Zero-range trimers of two neutrons in a spin singlet and a ⁹Li core

Two neutrons in a spin singlet and a ⁹Li core are at rest in the continuum, with orbital angular momentum L = 0. Units are MeV and fm, with ħ²/2m = 20.74 and 2.3. The n–⁹Li and n–n pairs have zero-range s-wave forces, which act only while the third particle's wave number q is below Λ = 0.8. The scattering length is a₁ = −3, −10, −50, ∞, 50, 15 or 6 for the first, with a₂ = −18.7. Enclose the trimers' energies E = −B.

Bounds and ranges are rounded outwards (lower ends down, upper ends up), with λ and each entry of Schur's maximum rounded up. Percentage excesses come from the printed bounds.

Counting levels. Below the dimer threshold, the number of levels under −B equals the number of eigenvalues above 1 of the Skorniakov–Ter-Martirosian kernel K(q, q′) on 0 < q < Λ (Birman–Schwinger). With k = ħ²/2m, a pair ij and its spectator l have kinetic energy κp² + νq², where κ = kᵢ + kⱼ and ν = kₗ + kᵢkⱼ/κ, and d(q) is the pair's inverse scattering amplitude. Passing a particle k from a pair κ to a pair κ′ contributes w/(π sin φ) times the Legendre function Q₀(z) = artanh(1/z), where sin φ = k/√(κκ′) and w counts the exchanges:
n–⁹Li has κ = 23.04 and ν ≈ 22.81, so d₁(q) = √(0.9900q² + 0.04340B) − 1/a₁;
n–n has κ = 41.48 and ν = 12.67, so d₂(q) = √(0.3054q² + 0.02411B) − 1/a₂;
w = 1 and sin φ ≈ 0.09983 give K₁₁ ≈ 3.189 Q₀[(23.04q² + 23.04q′² + B)/(4.6qq′)]/√(d₁(q) d₁(q′));
w = √2 and sin φ ≈ 0.6709 give K₁₂ ≈ 0.6710 Q₀[(41.48q² + 23.04q′² + B)/(41.48qq′)]/√(d₁(q) d₂(q′)).
K is symmetric, and its other blocks vanish. These decimals are rounded, and everything is calculated from the unrounded κ, ν and sin φ.

Scale invariance. At B = 1/a = 0 and without the cut-off, each block multiplies q^(is − 1/2) by 2w sinh(φs)/[s sin 2φ cosh(πs/2)], with q measured in units of √κ. At s = 0 these form the matrix [1.0067, 2.0905; 2.0905, 0], whose top eigenvalue is at most λ = 2.654. It falls to 1 at s₀ ∈ [1.09511, 1.09512], so when every a is infinite there is an Efimov tower, with energy ratios tending to exp(2π/s₀) ≈ 310.3. Since Q₀ is positive and falls as B grows, Schur's test rules out levels below −B if d(q) ≥ λq√(ν/κ) for all q < Λ. Take a₁ = −50. The worst q is Λ, so B ≤ max of κ(λΛ√(ν/κ) + 1/a)² − νΛ², that is of 86.3 and 44.0.

Sharper tests. A trace of K² or K⁴ below 1 also excludes levels. For two-sided bounds, K is interpolated at n Gauss points on each of about 6 panels (more at shallower depths). Analyticity bounds the error in the Hilbert–Schmidt norm by a δ ∝ 3⁻ⁿ, and no eigenvalue moves by more. For the lowest level:
test | B ≥ | B ≤ | its excess over the best lower bound | time
Schur's test | – | 86.3 | 18544% | <0.01 s
tr K² < 1 | – | 0.959 | 107% | 0.06 s
tr K⁴ < 1 | – | 0.539 | 16% | 0.08 s
n = 7, δ ≈ 0.088 | 0.24 | 0.81 | 75% | 0.09 s
n = 10, δ ≈ 0.0033 | 0.452 | 0.474 | 2.4% | 0.1 s
n = 14, δ ≈ 4.0×10⁻⁵ | 0.46276 | 0.46303 | 0.030% | 0.1 s
n = 19, δ ≈ 1.7×10⁻⁷ | 0.4628933 | 0.4628957 | 0.00052% | 0.2 s
At that level K's largest eigenvalues in size are about 1.000, −0.597, 0.210, −0.133 and 0.047; all but the 1 are slack in the traces. The leading eigenvector is 63% n–⁹Li and 37% n–n. As the depth below threshold shrinks, the three highest eigenvalues rise (uncertified; the trace runs over all, unrounded):
depth | first | second | third | tr K²
50 | 0.0602 | 0.00041 | 4.2×10⁻⁶ | 0.004996
5 | 0.4358 | 0.0314 | 0.00281 | 0.2599
0.5 | 0.9849 | 0.2027 | 0.0440 | 1.377
0.05 | 1.305 | 0.4315 | 0.1418 | 2.575
0.005 | 1.415 | 0.5763 | 0.2378 | 3.208
5×10⁻⁵ | 1.441 | 0.6336 | 0.3007 | 3.450
5×10⁻⁷ | 1.441 | 0.6348 | 0.3029 | 3.458

The spectrum, with n = 19 (14 for the last column) and up to five levels. Depths are measured from the threshold.
a₁ | threshold B | depths of the levels | any other is shallower than
−3 | 0 | none found | 1×10⁻⁸
−10 | 0 | [0.1747, 0.1748] | 1×10⁻⁸
−50 | 0 | [0.4628, 0.4629] | 1×10⁻⁸
∞ | 0 | [0.5536, 0.5537]; [1.129×10⁻⁷, 1.131×10⁻⁷] | 1×10⁻⁸
50 | 0.009216 | [0.6431, 0.6432]; [0.0003545, 0.0003546] | 9×10⁻⁷
15 | 0.1024 | [0.8129, 0.8130] | 1×10⁻⁵
6 | 0.6400 | [1.010, 1.011] | 6×10⁻⁵
At a₁ = −10 and −50 the trimer is Borromean, as no pair binds.